60 particles with the Coulomb repulsion 1/r in a periodic 2D cell

60 identical classical particles lie in a periodic cell of area 60, which is a square. They and their images interact by v(r) = 1/r, in a uniform neutralizing background. Enclose e₀, the least value of the energy per particle e.

Bounds, including those on the frustration, are rounded outwards (lower ones down, upper ones up) after allowing for numerical error, which can move even a round value. Gaps come from the printed bounds.

The edges are 7.746, 7.746, and the wave exp(2πik·x) with indices (n₁ n₂) has k² = q/60, where q = n₁² + n₂². Take Ewald's split v = s + w with s = erfc(√π r)/r, and let a hat denote the Fourier transform. Then e = b + ½ Σ s(r) + ½ Σ m ŵ(k). The first sum is over a particle's partners and images, averaged over particles, and the second over k ≠ 0, with m = |Σ exp(2πik·x)|²/3600. The constant is b = [−ŝ(0) − w(0)]/2 = −2. Both sums are nonnegative, so e₀ ≥ −2.0001.

A Bravais lattice fits if its reciprocal basis has integer indices with determinant ±60. The best found are:
basis | q | first three r (partners) | ½ Σ s | ½ Σ m ŵ | e, at most
(2 8) (8 2) | 68, 68 | 1.065 (4), 1.095 (2), 1.826 (2) | 0.019828 | 0.019828 | −1.960344
(1 8) (7 −4) | 65, 65 | 1.041 (4), 1.155 (2), 1.732 (2) | 0.02075 | 0.02075 | −1.95850
(7 3) (6 −6) | 58, 72 | 0.983 (2), 1.095 (2), 1.169 (2) | 0.022372 | 0.022372 | −1.95525
(5 6) (5 −6) | 61, 61 | 1.008 (4), 1.291 (2), 1.549 (2) | 0.02380 | 0.02380 | −1.95240
None of 304 numerical descents beats the first.

Following Delsarte and Yudin, move a function g(x) = Σ g_k cos(2πk·x)/60 from the first sum to the second. Both stay nonnegative if g lies below s summed over images and g_k ≥ −ŵ(k), and the bound rises by [g₀ − g(0)]/2. Linear programs find g, and Taylor bounds on boxes prove the inequality. Gaps are relative to the 0.0397 between b and the upper bound. Unused waves have g_k = 0, so their ½ Σ m ŵ is dropped, which is listed for the best trial on the same scale. The relaxed (dual) optimum can give an unused wave an impossible m ≤ −0.002, and the first with k² < 5.5 is named.
q up to | waves | lower bound | gap | dropped | violated | seconds
20 | 68 | −1.9955 | 89% | 50% | m(4 3) = −0.35 | 0.2
40 | 128 | −1.9848 | 62% | 50% | m(5 4) = −0.31 | 0.2
65 | 212 | −1.9808 | 52% | 50% | m(9 1) = −0.039 | 0.2
130 | 420 | −1.960677 | 0.84% | under 0.1% | m(10 6) = −0.15 | 0.6 (second of two passes)
200 | 632 | −1.960368 | 0.060% | under 0.1% | m(11 9) = −0.026 | 1.9
298 | 948 | −1.960359 | 0.038% | under 0.1% | m(15 9) = −0.016 | 4.9
So −1.960359 ≤ e₀ ≤ −1.960344.

Some waves of the best certificate, with m averaged over those related by symmetry (uncertified; 0 means zero within the solvers' tolerance):
indices | number | q | k | ŵ | ŵ + g_k | m, relaxed | m, trial
(1 0) | 4 | 1 | 0.129 | 5.78 | 5.82 | 0 | 0
(1 1) | 4 | 2 | 0.183 | 3.54 | 3.58 | 0 | 0
(2 0) | 4 | 4 | 0.258 | 2.00 | 2.03 | 0 | 0
(7 0) | 4 | 49 | 0.904 | 0.0260 | 0.00822 | 0 | 0
(5 5) | 4 | 50 | 0.913 | 0.0242 | 0.00720 | 0 | 0
(7 1) | 8 | 50 | 0.913 | 0.0242 | 0.00705 | 0 | 0
(6 4) | 8 | 52 | 0.931 | 0.0211 | 0.00514 | 0 | 0
(7 2) | 8 | 53 | 0.940 | 0.0197 | 0.00437 | 0 | 0
(7 3) | 8 | 58 | 0.983 | 0.0140 | 0.0015 | 0 | 0
(6 5) | 8 | 61 | 1.008 | 0.0114 | 0.00037 | 0 | 0
(8 0) | 4 | 64 | 1.033 | 0.00932 | 0 | 0.0049 | 0
(7 4) | 8 | 65 | 1.041 | 0.00872 | 0 | 0.0087 | 0
(8 1) | 8 | 65 | 1.041 | 0.00872 | 0 | 0.0057 | 0
(8 2) | 8 | 68 | 1.065 | 0.00716 | 0 | 0.47 | 0.50
(6 6) | 4 | 72 | 1.095 | 0.00551 | 0 | 0.48 | 0.50
(8 3) | 8 | 73 | 1.103 | 0.00516 | 0 | 0.011 | 0
(7 5) | 8 | 74 | 1.111 | 0.00484 | 0 | 0.0099 | 0
(8 4) | 8 | 80 | 1.155 | 0.00329 | 0.00043 | 0 | 0
(9 0) | 4 | 81 | 1.162 | 0.00309 | 0.00022 | 0 | 0
(9 1) | 8 | 82 | 1.169 | 0.00290 | 0.00036 | 0 | 0

The infinite triangular crystal has e = −1.9605158. This cell provably frustrates it, by between 0.000156 and 0.000172 per particle.